Three electrons on a ring with a sideways force

Three electrons (ħ = m = 1) move in the continuum on a ring of circumference 8, with −4 ≤ x ≤ 4, in the potential v(x) = −cos(πx/4). They have the softened Coulomb repulsion w(r) = 2/√(r² + 1) along the chord r = (8/π)|sin(πΔx/8)|. E is the lowest doublet without flux. What does a flux Φ of half a quantum do?

Bounds, including those on w and one-electron levels, are rounded outwards (lower ones down, upper ones up). Gaps come from the printed numbers.

The lowest one-electron levels are:
Φ | orbital | free wavenumber | energy to first order in v | certified at least
0 | 1 | 0 | 0 + 0 | −0.628
0 | 2, 3 | ±(1/4)π | 0.308 + 0 ± 0 | 0.073, 0.616
0 | 4, 5 | ±(1/2)π | 1.234 + 0 ± 0 | 1.305, 1.389
½ | 1, 2 | ±(1/8)π | 0.077 + 0 ± 0.500 | −0.628, 0.065
½ | 3, 4 | ±(3/8)π | 0.694 + 0 ± 0 | 0.698, 0.995
Dropping w gives E ≥ −2 × 0.628 + 0.073 = −1.183, and w ≥ w(8/π) ≥ 0.731 for each of three pairs raises that to 1.010.

A preliminary trial state gives E ≤ 2.46. Bazley's inequality w ≥ P[P(w + c)⁻¹P]⁻¹P − c holds for any projection P and shift c > 0. If P keeps the orbital products with energy under the cutoff 2.46 + 3c, all others stay at or above 2.46, and a finite matrix gives the bound. Projected singly, the pairs in the orbitals (1,1,2), even or odd under exchange, would trade means for harmonic means:
pair | number | ⟨w⟩ | 1/⟨1/(w + 0.7)⟩ − 0.7
(1,1) even | 1 | 1.523 | 1.456
(1,2) odd | 1.5 | 1.288 − 0.210 ≈ 1.078 | 1.040
(1,2) even | 0.5 | 1.288 + 0.210 ≈ 1.498 | 1.427
First order is about −1.183 + 1.523 + 1.5 × 1.078 + 0.5 × 1.498 ≈ 2.706. The cutoff 4.56 keeps 80 doublets and gives 2.457. The best trial state's main configurations in the first eight orbitals have these uncertified weights.
orbitals | energy | in that matrix's lowest state | in the best trial state
(1,1,2) | −2 × 0.628 + 0.073 = −1.183 | 0.8136 | 0.8125
(1,2,3) | −0.628 + 0.073 + 0.616 = 0.061 | 0.1161 | 0.1166
(1,1,4) | −2 × 0.628 + 1.305 = 0.049 | 0.0613 | 0.0616
(1,2,5) | −0.628 + 0.073 + 1.389 = 0.834 | 0.0032 | 0.0032
(1,3,4) | −0.628 + 0.616 + 1.305 = 1.293 | 0.0014 | 0.0014
(2,2,4) | 2 × 0.073 + 1.305 = 1.451 | 0.0013 | 0.0013
(2,3,3) | 0.073 + 2 × 0.616 = 1.305 | 0.0012 | 0.0012
all others | – | 0.0019 | 0.0022

Rayleigh–Ritz gives upper bounds, and gaps are relative to w's effect, 3.64.
c | cutoff | states | lower | upper | gap | time
0.7 | 4.56 | 80 | 2.4572 | 2.4589 | 0.047% | 50 ms
2 | 8.46 | 204 | 2.45817 | 2.45835 | 0.0049% | 70 ms
5 | 17.46 | 594 | 2.4582891 | 2.4582968 | 0.00021% | 0.24 s
So 2.4582891 ≤ E ≤ 2.4582968. The trial state has ⟨Σw⟩ ≈ 3.39 and largest natural occupations 1.950, 0.997, 0.046, 0.007.

The same method encloses the other states.
state | bound without w | main orbitals and weight | lower | upper | minus E
lowest quartet at Φ = 0 | 0.061 | (1,2,3), 92% | 2.9948979 | 2.9948999 | [0.5366011, 0.5366108]
lowest doublet at Φ = ½ | −1.191 | (1,1,2), 77% | 2.4108569 | 2.4108640 | [−0.0474399, −0.0474251]
lowest quartet at Φ = ½ | 0.135 | (1,2,3), 92% | 3.1281855 | 3.1281878 | [0.6698887, 0.6698987]
The flux lowers the ground state by between 0.0474251 and 0.0474399. The ground state is a doublet at both fluxes.

Other repulsions give:
w | ground state at Φ = 0 | at Φ = ½ | shift
0.2/√(r² + 1) | doublet [−0.79547, −0.79546] | doublet [−0.80493, −0.80492] | [−0.00947, −0.00945]
0.5/√(r² + 1) | doublet [−0.22508, −0.22507] | doublet [−0.23818, −0.23817] | [−0.01311, −0.01309]
1/√(r² + 1) | doublet [0.70054, 0.70056] | doublet [0.67898, 0.67899] | [−0.02158, −0.02155]
3/√(r² + 1) | doublet [4.09931, 4.09933] | doublet [4.02180, 4.02182] | [−0.07753, −0.07749]